Ground state of a quantum tree with six Dirichlet ends

The wires are AC, CD, EF, AO of length 1; AB, BE, BO, CO, DO, DO, EO of length 2. On each, the Hamiltonian is −d²/dx². At an end marked O, ψ = 0. At the vertices A to F, ψ is continuous and its outgoing slopes add up to zero. Bound the lowest level λ₁.

Bounds are rounded outwards (lower ones down, upper ones up), and the tabulated energies are rounded up. Gaps come from the printed bounds.

The total length is 18, and cutting EF would isolate a part from O, so rearrangement onto an interval with one free end gives λ₁ ≥ π²/1296 ≥ 0.00761.

The torsion function w solves −w″ = 1. Its vertex values, named after the vertices, obey Σ(own − neighbour's)/ℓ = Σℓ/2, summed over a vertex's wires, of lengths ℓ:

5A − B − 2C = 4
−A + 3B − E = 6
−2A + 5C − 2D = 4
−2C + 4D = 5
−B + 4E − 2F = 5
−2E + 2F = 1

So (A, B, C, D, E, F) = (868, 1384, 902, 811, 1556, 1700)/288.

wire | ℓ | w, with x from the first end | maximum | ∫w | ∫w²
AB | 2 | 217/72 + 91x/48 − x²/2 | 4.811 at x = 91/48 | 8.49 | 36.59
AC | 1 | 217/72 + 89x/144 − x²/2 | 3.205 at x = 89/144 | 101/32 | 9.96
BE | 2 | 173/36 + 187x/144 − x²/2 | 5.649 at x = 187/144 | 87/8 | 59.24
CD | 1 | 451/144 + 53x/288 − x²/2 | 3.149 at x = 53/288 | 3.06 | 9.36
EF | 1 | 389/72 + x − x²/2 | 5.903 at F | 5.74 | 32.93
AO | 1 | 217/72 − 181x/72 − x²/2 | 3.014 at A | 1.59 | 3.29
BO | 2 | 173/36 − 101x/72 − x²/2 | 173/36 at B | 197/36 | 18.87
CO | 2 | 451/144 − 163x/288 − x²/2 | 3.132 at C | 3.80 | 8.89
DO | 2 | 811/288 − 235x/576 − x²/2 | 2.816 at D | 3.48 | 7.43
DO | 2 | 811/288 − 235x/576 − x²/2 | 2.816 at D | 3.48 | 7.43
EO | 2 | 389/72 − 245x/144 − x²/2 | 5.403 at E | 6.07 | 23.33

For a positive function, the least value of −w″/w is a lower bound (Barta), so λ₁ ≥ 1/max w ≥ 0.1694. As a trial state, w gives λ₁ ≤ ∫w/∫w² ≈ 55.21/217.3, at most 0.2541.

Grounding one more vertex (ψ = 0 there) gives a lowest level of at most λ₂. The new torsion function peaks at 53/10 for A, 7/2 for B, 259/46 for C, 5.784 for D, 3.194 for E and 3.775 for F. With E grounded it has A = 111/44, B = 125/44, C = 127/44, D = 237/88, F = 1/2 and peaks on AB, so Barta gives λ₂ ≥ 0.313.

With more digits, the energy of w is 55.207/217.31 ≈ 0.2540, and its variance is 18/217.31 − 0.2540² ≈ 0.0183. Temple's bound is 0.2540 − 0.0183/(0.313 − 0.2540), which leaves nothing. Each further step solves −v″ = w and replaces w by v. The table gives its energy and variance, and Temple's bound both with λ₂ ≥ 0.313 and with λ₂ ≥ 0.474, which an exact count of levels proves.

step | upper | variance | lower, with 0.313 | with 0.474 | smaller gap/upper | time so far
1 | 0.2541 | 0.0183 | no bound | 0.1708 | 33% | <1 ms
2 | 0.23226 | 0.001562 | 0.2129 | 0.2257 | 2.8% | 2 ms
3 | 0.2275 | 0.000352 | 0.2233 | 0.2260 | 0.66% | 3 ms
4 | 0.22639 | 8.0×10⁻⁵ | 0.22546 | 0.22606 | 0.15% | 5 ms

With the bound on λ₂ at 2.09 times the last energy, this converges slowly. On a wire of length ℓ, a solution of energy k² is fixed by its end values, which allows an exact count. The number of levels below k² is Σ⌊kℓ/π⌋ plus the number of negative Gaussian pivots of the vertex matrix with diagonal Σ cot kℓ and off-diagonals −1/sin kℓ.

Here every kℓ is below π, so only the pivots count.

k | pivots, A to F | count
0.4754 | 4.60, 1.81, 3.37, 1.96, 2.46, 0.00050 | 0
0.4755 | 4.60, 1.81, 3.37, 1.95, 2.46, −0.00029 | 1

The count alone gives 0.226005 ≤ λ₁ ≤ 0.226101. The iteration's best lower bound is sharper, so in all 0.22606 ≤ λ₁ ≤ 0.226101.